Replacing the long-range repulsion in a C₁₁H₁₁ radical with one square by a short-range lower bound

The molecule is C₁₁H₁₁, with the SMILES [CH2]C1=CC(C(=C)C(=C)C=C)=C1. Its 11 carbons, numbered in that order, have one π orbital each, and the 11 bonds are 1–2–3–4–5–6, 7–8, 9–10, 2–11, 4–11, 5–7 and 7–9. The Hamiltonian is H = −t Σ hᵢⱼ + U Σ nᵢ↑nᵢ↓ + Σ Vᵢⱼ(nᵢ − 1)(nⱼ − 1), where hᵢⱼ = Σσ (c†ᵢσ cⱼσ + h.c.) hops along a bond. Here t = 2.4 eV and U = 11.26 eV. The geometry is idealized as flat, with bonds of 1.4 Å, regular rings, radial bonds from the rings and 120° angles in the chains; 3–4–5–7, 4–5–7–9 and 5–7–9–10 are trans. The last sum has each pair of atoms once. At r Å apart, Vᵢⱼ is Ohno's form U/√(1 + (Ur/14.4)²) rounded to 0.01 eV, which at the shortest distances gives 7.59 eV at 1.40 Å, 6.11 eV at 1.98 Å and 5.25 eV at 2.425 Å.

E₀ is the lowest energy of this finite Pariser–Parr–Pople model with 11 π electrons. How much of the repulsion can a short-range model keep, while staying below it as an operator?

Bounds are rounded outwards (lower ones down, upper ones up), and the uniform repulsion W is rounded down. Errors come from the printed numbers.

Up to one-body terms the repulsion is ½Σᵢⱼ Vᵢⱼnᵢnⱼ, with Vᵢᵢ = U. Some of its rows are:
atom 1: 11.26, 7.59, 4.99, 3.98, 2.91, 2.50, 2.50, 2.61, 2.03, 1.79, 4.99
atom 2: 7.59, 11.26, 7.59, 6.11, 3.98, 3.24, 3.24, 3.31, 2.50, 2.13, 7.59
atom 3: 4.99, 7.59, 11.26, 7.59, 4.99, 4.30, 3.60, 3.30, 2.79, 2.27, 6.11
atom 4: 3.98, 6.11, 7.59, 11.26, 7.59, 5.25, 5.25, 4.68, 3.67, 2.87, 7.59
atom 5: 2.91, 3.98, 4.99, 7.59, 11.26, 7.59, 7.59, 5.25, 5.25, 3.67, 4.99
atom 6: 2.50, 3.24, 4.30, 5.25, 7.59, 11.26, 5.25, 3.67, 4.68, 3.28, 3.60

Put xᵢ = nᵢ − 1, so that Σxᵢ = 0; all eigenvalues below are on such neutral vectors. If V − W is positive semidefinite on them, dropping ½x·(V − W)x can only lower the energy. This is Onsager's argument, and it leaves the repulsion W and a one-body potential. The simpler model's ground state, tried in the full H, also gives an upper bound. A uniform on-site W can be as large as V's least eigenvalue, 1.700 eV, whose charge pattern is (0.05, −0.24, 0.27, −0.49, 0.54, −0.21, −0.41, 0.12, 0.20, −0.08, 0.25). With W = 1.7 eV, the dropped term's mean in H's numerical ground state is spread over V's eigenvectors as follows.

eigenvalue v | ⟨x²⟩ along it | ½(v − 1.7)⟨x²⟩
1.700 | 0.6318 | 0.000
2.035 | 0.5873 | 0.098
2.707 | 0.5719 | 0.288
3.790 | 0.5198 | 0.543
4.438 | 0.4855 | 0.665
4.805 | 0.2979 | 0.462
6.952 | 0.1864 | 0.489
8.196 | 0.1992 | 0.647
11.449 | 0.1148 | 0.560
20.185 | 0.0301 | 0.278

A small semidefinite program then chooses, for each of three ranges, a W that is positive semidefinite on neutral vectors and makes that mean nearly least, and V − W ⪰ 0 is checked exactly after rounding. The longest-ranged W is not shown. The table has each entry where some W isn't 0.

atom or pair | V | W on-site | W up to one bond
1 | 11.26 | 6.20 | 6.54
2 | 11.26 | −0.03 | 3.79
3 | 11.26 | 2.95 | 4.90
4 | 11.26 | 1.15 | 3.62
5 | 11.26 | 0.92 | 2.81
6 | 11.26 | 4.19 | 4.73
7 | 11.26 | 0.99 | 4.07
8 | 11.26 | 4.03 | 4.60
9 | 11.26 | 1.28 | 5.20
10 | 11.26 | 4.28 | 6.59
11 | 11.26 | 3.22 | 4.40
1–2 | 7.59 | 0 | 2.03
2–3 | 7.59 | 0 | 1.04
2–11 | 7.59 | 0 | 0.96
3–4 | 7.59 | 0 | 1.39
4–5 | 7.59 | 0 | 0.93
4–11 | 7.59 | 0 | 1.23
5–6 | 7.59 | 0 | 0.50
5–7 | 7.59 | 0 | 1.14
7–8 | 7.59 | 0 | 1.10
7–9 | 7.59 | 0 | 1.45
9–10 | 7.59 | 0 | 2.53

Each interacting model's energy is certified by Barta's inequality in Lieb's cone of spin-reflection-positive states, in about 0.8 s. The best determinant found gives −20.480 eV, which is 1.550 eV above the last row's upper bound. Errors are measured from that bound, as shares of this correlation energy.

W | largest eigenvalue of V − W | dropped term's mean in H's state | Σ⟨nᵢ↑nᵢ↓⟩ in the simpler model | E₀ ≥ | E₀ ≤ | lower bound's error
none (Hartree) | 20.19 | 7.112 | 2.62 | −31.016 | −19.836 | 580%
uniform on-site | 18.49 | 4.030 | 2.28 | −26.845 | −21.031 | 311%
on-site | 17.86 | 2.683 | 2.04 | −25.146 | −21.486 | 201%
up to one bond | 12.58 | 1.201 | 1.94 | −23.350 | −21.887 | 85%
up to two bonds | 10.15 | 0.633 | 1.88 | −22.702 | −21.987 | 43%
all of V | 0.00 | 0.000 | 1.81 | −22.031 | −22.030 | –

Cutting V off in the fluctuations x, while keeping the one-body potential, isn't safe. Taking U alone or U and the bonds' Vᵢⱼ as W leaves least eigenvalues of −9.56 and −10.73 eV in V − W, and gives energies of about −12.870 and −28.948 eV, the first of which is above E₀.